An off-centre donor in a parabolic well and a parallel magnetic field

The confinement has ω_x = 0.5, and B = 0.25 lies along z. In effective atomic units and without spin, H = ½(p + A)² + 0.125(x − 1)² − 1/r, with A = (0, 0.25x, 0). Enclose E, the second level with even parity under z → −z, in the 3D continuum.

Bounds, including intermediate ones, are rounded outwards (lower ones down, upper ones up). Gaps and percentages come from the printed numbers.

Expanded, H = H₀ − 1/r with H₀ = ½p² + (5/32)x² − 0.25x + 0.25x p_y + 0.125. Its normal modes have Ω⁴ − 0.3125Ω² = 0, or Ω = 0 and 0.5590, and motion along z is free. So its spectrum in the sector starts at E₀ ≈ 0.2795.

Giving 0.26p² to the attraction puts its level n = 2 at −0.125/0.52. Then H₀ − 0.26p² has Ω⁴ − 0.15Ω² = 0, or Ω = 0 and 0.3873; and a classical minimum of −13/280, so it's at least 0.1472. Together, E ≥ −0.0932.

To prove E ≥ ε, show that H − ε has at most one negative eigenvalue. For a share t of the kinetic energy, write H − ε = [t(p² + λ²)/2 − 1/r] + W. The bracket is diagonal in the Sturmians, which are Coulomb functions with the common exponent λ and ⟨1/r⟩ = 1. Its entries are tλn − 1, with n = radial nodes + ℓ + 1, so only the first few are negative. If W ≥ 0, then W ≥ WP(PWP)⁻¹PW for any projector P (Aronszajn), and with P on a few Sturmians that leaves a finite matrix.

Now P takes all Sturmians with n ≤ N. The upper bound is Rayleigh–Ritz's in the same shells, with its own λ, and both are checked in interval arithmetic.
N | functions | λ | t | lower | upper | gap/binding | seconds, given λ
2 | 4 | 1.2 | 0.34 | −0.04 | 0.32 | 1.8 | 0.02
3 | 10 | 1 | 0.38 | 0.007 | 0.19 | 0.92 | 0.02
5 | 35 | 1 | 0.33 | 0.046 | 0.112 | 0.33 | 0.02
7 | 84 | 1.2 | 0.234 | 0.064 | 0.091 | 0.14 | 0.08
10 | 220 | 1.5 | 0.155 | 0.0756 | 0.0824 | 0.034 | 0.4
14 | 560 | 2 | 0.091 | 0.0795 | 0.0810 | 0.0076 | 2
With E₀ ≈ 0.27951, the binding energy obeys 0.1985 ≤ E₀ − E ≤ 0.2001, and relative gaps use its lower end. The earlier lower bound falls short of the best upper one by 88% (shared kinetic energy).

Keeping only the lowest angular momenta, at N = 10 and the same λ, with t searched afresh:
max ℓ | its weight in ψ at N = 14 (uncertified) | lower | upper
0 | 0.0342 | −0.18 | 0.67
1 | 0.6345 | −0.04 | 0.28
2 | 0.2087 | 0.003 | 0.156
3 | 0.0699 | 0.041 | 0.120
4 | 0.0285 | 0.048 | 0.104

The best Ritz function's moments (uncertified) are ⟨1/r⟩ ≈ 0.356, ⟨x²⟩ ≈ 1.89, ⟨y²⟩ ≈ 9.18, ⟨z²⟩ ≈ 4.21, ⟨x⟩ ≈ 0.920 and ⟨L_z⟩ ≈ −0.418.

Other levels, bounded the same way:
sector | level | lower | upper | level − E ≥ | ≤
odd in z | 1 | 0.1017 | 0.1052 | 0.0207 | 0.0257
even in z | 1 | −0.31967 | −0.31966 | −0.40067 | −0.39916

Varying the offset, which leaves E₀ the same:
offset | binding at least | at most
0.1 | 0.2087 | 0.2109
0.6 | 0.2048 | 0.2075
1 | 0.1985 | 0.2001
1.3 | 0.1912 | 0.1951